Sharing the kinetic energy among the terms of the potential −0.5/r + ln r + r⁶

In the continuum in three dimensions, H = −∇² + V(r) (ħ = 1, mass ½), with V(r) = −0.5/r + ln r + r⁶. Bound the lowest level E for ℓ = 0, ℓ = 4 and ℓ = 6 by splitting H into three one-term problems. Errors, in brackets, are relative to the kinetic energy.

Bounds are rounded outwards (lower ones down, upper ones up), and the scaled levels ε are rounded down. Errors come from the printed numbers.

Give each term a share x of T = −∇². The lowest level of a sum is at least the sum of the lowest levels, which by scaling are 0.25ε/x for −0.5/r, [ε − ½ ln(1/x)] for ln r and x^(3/4) ε for r⁶. Each ε is the level for coefficients of unit size. It depends on λ, where the centrifugal term is (λ² − ¼)/r². For −1/r, ε = −1/(1 + 2λ)². Validated node counts bound ε from below in the other cases. The best shares make ⟨T⟩ equal in the pieces' own ground states. Next, λ²/r² can have its own shares y, so that a piece's kinetic part is proportional to x(−d²/dr² − 1/(4r²)) + yλ²/r², and its own λ is λ√(y/x). The best y make the pieces agree on ⟨1/r²⟩ too. Moments are uncertified, as is a piece's slack, which is its energy in the true state minus its lowest level. Errors are measured from the middle of the true level's interval.

For ℓ = 0, λ = 0.5, and the true level has 3.1698 < E < 3.1699, ⟨T⟩ ≈ 3.54 and ⟨1/r²⟩ ≈ 4.56. With ε = −0.25, 1.04433 and 4.33859, equal shares give −0.188 + 0.495 + 1.903, or E ≥ 2.21 (27%), and ⟨T⟩ ≈ 0.563, 1.50 and 4.28. Shares 0.133, 0.142 and 0.725 give −0.470 + 0.068 + 3.409, or E ≥ 3.00 (4.8%), with ⟨T⟩ ≈ 3.53, 3.52 and 3.53, and ⟨1/r²⟩ ≈ 7.07, 5.73 and 4.01. With both kinds of share:
term | x | y | own λ | ε | level | ⟨1/r²⟩ | share of slack
−0.5/r | 0.062 | 0.253 | 1.0100 | −0.10964 | −0.4421 | 4.68 | 45%
ln r | 0.11 | 0.207 | 0.68590 | 1.18523 | 0.0816 | 4.69 | 39%
r⁶ | 0.828 | 0.54 | 0.40379 | 3.98706 | 3.4608 | 4.68 | 16%
This sums to E ≥ 3.100 (2.0%), so y removes 59% of the error. The radial function exp(−½(r/b)²) has ⟨H⟩ ≈ 1.5/b² − 0.56419/b + 0.018245 + ln b + 13.125b⁶. At b = 0.64 that is 3.6621 − 0.8815 − 0.4280 + 0.9019, so E ≤ 3.255 (2.4%). The radial function exp(−½(r/b)^2.4) has ⟨H⟩ ≈ 1.99517/b² − 0.622674/b − 0.0947723 + ln b + 4.87972b⁶. At b = 0.751 that is 3.5375 − 0.8291 − 0.3811 + 0.8755, so E ≤ 3.203 (0.94%).

For ℓ = 4, λ = 4.5, and the true level has 24.83513 < E < 24.83514, ⟨T⟩ ≈ 19.0 and ⟨1/r²⟩ ≈ 0.723. With ε = −0.01, 2.49711 and 25.0415, equal shares give −0.01 + 1.95 + 10.99, or E ≥ 12.9 (63%), and ⟨T⟩ ≈ 0.0225, 1.50 and 24.7. Shares 0.0115, 0.0264 and 0.9621 give −0.2174 + 0.6799 + 24.3263, or E ≥ 24.788 (0.25%), with ⟨T⟩ ≈ 18.9, 18.9 and 19.0, and ⟨1/r²⟩ ≈ 0.840, 0.807 and 0.720. With both kinds of share:
term | x | y | own λ | ε | level | ⟨1/r²⟩
−0.5/r | 0.0019 | 0.0137 | 12.084 | −0.00157882 | −0.20774 | 0.719
ln r | 0.009 | 0.0315 | 8.4187 | 3.05785 | 0.70258 | 0.723
r⁶ | 0.9891 | 0.9548 | 4.4213 | 24.5382 | 24.33733 | 0.723
This sums to E ≥ 24.8321 (0.016%), so y removes 94% of the error. The radial function r⁴ exp(−½(r/b)^2.7) has ⟨H⟩ ≈ 11.0976/b² − 0.317801/b + 0.472935 + ln b + 30.4246b⁶. At b = 0.765 that is 18.9630 − 0.4154 + 0.2051 + 6.0981, so E ≤ 24.851 (0.084%).

For ℓ = 6, λ = 6.5, and the true level has 38.83057 < E < 38.83058, ⟨T⟩ ≈ 29.3 and ⟨1/r²⟩ ≈ 0.575. With ε = −1/196, 2.82191 and 38.8958, equal shares give −0.004 + 2.27 + 17.06, or E ≥ 19.3 (67%), and ⟨T⟩ ≈ 0.0115, 1.50 and 38.4. Shares 0.00659, 0.017 and 0.97641 give −0.1936 + 0.7846 + 38.2056, or E ≥ 38.796 (0.12%), with ⟨T⟩ ≈ 29.4, 29.4 and 29.3, and ⟨1/r²⟩ ≈ 0.646, 0.627 and 0.574. With both kinds of share:
term | x | y | own λ | ε | level | ⟨1/r²⟩
−0.5/r | 0.001 | 0.00739 | 17.670 | −0.000757238 | −0.18931 | 0.590
ln r | 0.0053 | 0.0195 | 12.468 | 3.42497 | 0.80495 | 0.574
r⁶ | 0.9937 | 0.97311 | 6.4323 | 38.3949 | 38.21334 | 0.575
This sums to E ≥ 38.8289 (0.0057%), so y removes 95% of the error. The radial function r⁶ exp(−½(r/b)^2.8) has ⟨H⟩ ≈ 17.524656/b² − 0.287997/b + 0.565073 + ln b + 44.9097b⁶. At b = 0.773 that is 29.3285 − 0.3726 + 0.3076 + 9.5811, so E ≤ 38.845 (0.049%).